A parabolic quantum dot with Rashba coupling in a magnetic field

An electron in the continuum plane has H = ½π² + 4.5r² + (σ_xπ_y − σ_yπ_x) − 0.25σ_z, with π = p + 1.25(−y, x) for a field B = 2.5, Pauli matrices σ and ħ = m = e = 1. Enclose E, the second level with J = L_z + σ_z/2 = 3/2.

Bounds, including intermediate ones, are rounded outwards (lower ones down, upper ones up). Relative gaps and percentages come from the printed numbers.

The Fock–Darwin frequencies are Ω = √(9 + 1.5625) = 3.25 and Ω ± B/2 = 4.5 and 2. With n₊ and n₋ circular quanta, L_z = n₊ − n₋ and the energy is 3.25 + 4.5n₊ + 2n₋ − 0.25σ_z. The coupling raises n₊ while turning ↑ to ↓, with the squared element (1·4.5)²(n₊ + 1)/3.25 = (81/13)(n₊ + 1), and raises n₋ while turning ↓ to ↑, with (16/13)(n₋ + 1). The sector is a chain with energies aᵢ and bonds bᵢ from i to i + 1:
i | n₊, n₋, spin | aᵢ | bᵢ²
0 | 1, 0, ↑ | 7.5 | 162/13
1 | 2, 0, ↓ | 12.5 | 16/13
2 | 2, 1, ↑ | 14 | 243/13
3 | 3, 1, ↓ | 19 | 32/13
4 | 3, 2, ↑ | 20.5 | 324/13
5 | 4, 2, ↓ | 25.5 | 48/13
6 | 4, 3, ↑ | 27 | 405/13
7 | 5, 3, ↓ | 32 | 64/13
8 | 5, 4, ↑ | 33.5 | 486/13
9 | 6, 4, ↓ | 38.5 | 80/13

Cutting the chain gives upper bounds. For lower bounds, Cauchy–Schwarz trades each bond b of the tail for shifts −w and −b²/w of its two sites. If the tail then stays above ε, there are at most as many levels below ε as negative pivots dᵢ = aᵢ − ε − bᵢ²/dᵢ₊₁.

Keep 4 sites, with w alternating between 0.33 and 1.8 from b₃ on. Site 4 becomes 20.5 − 1.8 − (32/13)/0.33 ≥ 11.240, and site 5 becomes 25.5 − 0.33 − (324/13)/1.8 ≥ 11.323. Every two sites these rise by 2.8 and 3.0. At ε = 11.223:
  d₃ = 7.777 − 0.33 ≈ 7.447
  d₂ = 2.777 − (243/13)/7.447 ≈ 0.266955
  d₁ = 1.277 − (16/13)/0.266955 ≈ −3.3334
  d₀ = −3.723 + (162/13)/3.3334 ≈ 0.015
With one negative pivot, E ≥ 11.223. The plain cut at ε = 11.299 has
  d₃ = 7.701
  d₂ = 2.701 − (243/13)/7.701 ≈ 0.27374
  d₁ = 1.201 − (16/13)/0.27374 ≈ −3.295
  d₀ = −3.799 + (162/13)/3.295 ≈ −0.017
With two negative pivots, E ≤ 11.299.

Keep 8 sites, with w alternating between 0.24 and 1.4 from b₇ on. Site 8 becomes 33.5 − 1.4 − (64/13)/0.24 ≥ 11.58717948, and site 9 becomes 38.5 − 0.24 − (486/13)/1.4 ≥ 11.55670329. Every two sites these rise by 1.4 and 2.0. At ε = 11.22394754:
  d₇ = 20.77605246 − 0.24 ≈ 20.5360525
  d₆ = 15.77605246 − (405/13)/20.5360525 ≈ 14.2590206
  d₅ = 14.27605246 − (48/13)/14.2590206 ≈ 14.017107067
  d₄ = 9.27605246 − (324/13)/14.017107067 ≈ 7.498005335
  d₃ = 7.77605246 − (32/13)/7.498005335 ≈ 7.4477600207
  d₂ = 2.77605246 − (243/13)/7.4477600207 ≈ 0.2662632562
  d₁ = 1.27605246 − (16/13)/0.2662632562 ≈ −3.346324838
  d₀ = −3.72394754 + (162/13)/3.346324838 ≈ 0.000000094
With one negative pivot, E ≥ 11.22394754. The plain cut at ε = 11.22394795 has
  d₇ = 20.77605205
  d₆ = 15.77605205 − (405/13)/20.77605205 ≈ 14.27654454
  d₅ = 14.27605205 − (48/13)/14.27654454 ≈ 14.017424503
  d₄ = 9.27605205 − (324/13)/14.017424503 ≈ 7.4980451902
  d₃ = 7.77605205 − (32/13)/7.4980451902 ≈ 7.44776135568
  d₂ = 2.77605205 − (243/13)/7.44776135568 ≈ 0.266263296088
  d₁ = 1.27605205 − (16/13)/0.266263296088 ≈ −3.3463245556
  d₀ = −3.72394795 + (162/13)/3.3463245556 ≈ −0.0000000022
With two negative pivots, E ≤ 11.22394795.

In exact arithmetic, with gaps relative to the oscillator energy 3.25:
sites | first w | lower | upper | relative gap | seconds
2 | 1.8 | 10.5 | 14.4 | 1.2 | 0.04
3 | 2.6 | 11.1 | 13.2 | 0.65 | 0.04
4 | 0.33 | 11.223 | 11.299 | 0.023 | 0.05
5 | 1.8 | 11.223 | 11.239 | 0.0049 | 0.04
6 | 0.27 | 11.22393 | 11.22428 | 1.1e-4 | 0.04
8 | 0.24 | 11.22394754 | 11.22394795 | 1.3e-7 | 0.04
10 | 0.23 | 11.22394755081 | 11.22394755105 | 7.4e-11 | 0.05

The eigenstate's weights on sites 0 to 7 are about 0.0354, 0.0393, 0.6835, 0.2303, 0.0101, 0.0013, 2.3e-5 and 1.7e-6 (uncertified). They give ⟨σ_z⟩ ≈ 0.458. Second-order perturbation theory from site 1 gives 12.5 + (162/13)/5 − (16/13)/1.5 ≈ 14.172, which is above the best upper bound by 91% of 3.25.

The lowest level at six values of J:
J | without the coupling | lower | upper
3/2 | 7.5 | 5.63631 | 5.63632
1/2 | 3 | 1.93910 | 1.93911
−1/2 | 3.5 | 2.65595 | 2.65596
−3/2 | 5.5 | 4.22304 | 4.22305
−5/2 | 7.5 | 5.88643 | 5.88644
−7/2 | 9.5 | 7.60068 | 7.60069
Of these, J = 1/2 is the lowest. Any other J has n₊ ≥ 2 or n₋ ≥ 4, so its quanta carry at least 8. Completing squares with a share 0.4 of that energy absorbs the coupling, and leaves at least 3.25 + 0.6·8 + min(−0.25 − (18/13)/0.4, 0.25 − (8/13)/0.4) ≥ 4.338, so J = 1/2 is the ground state.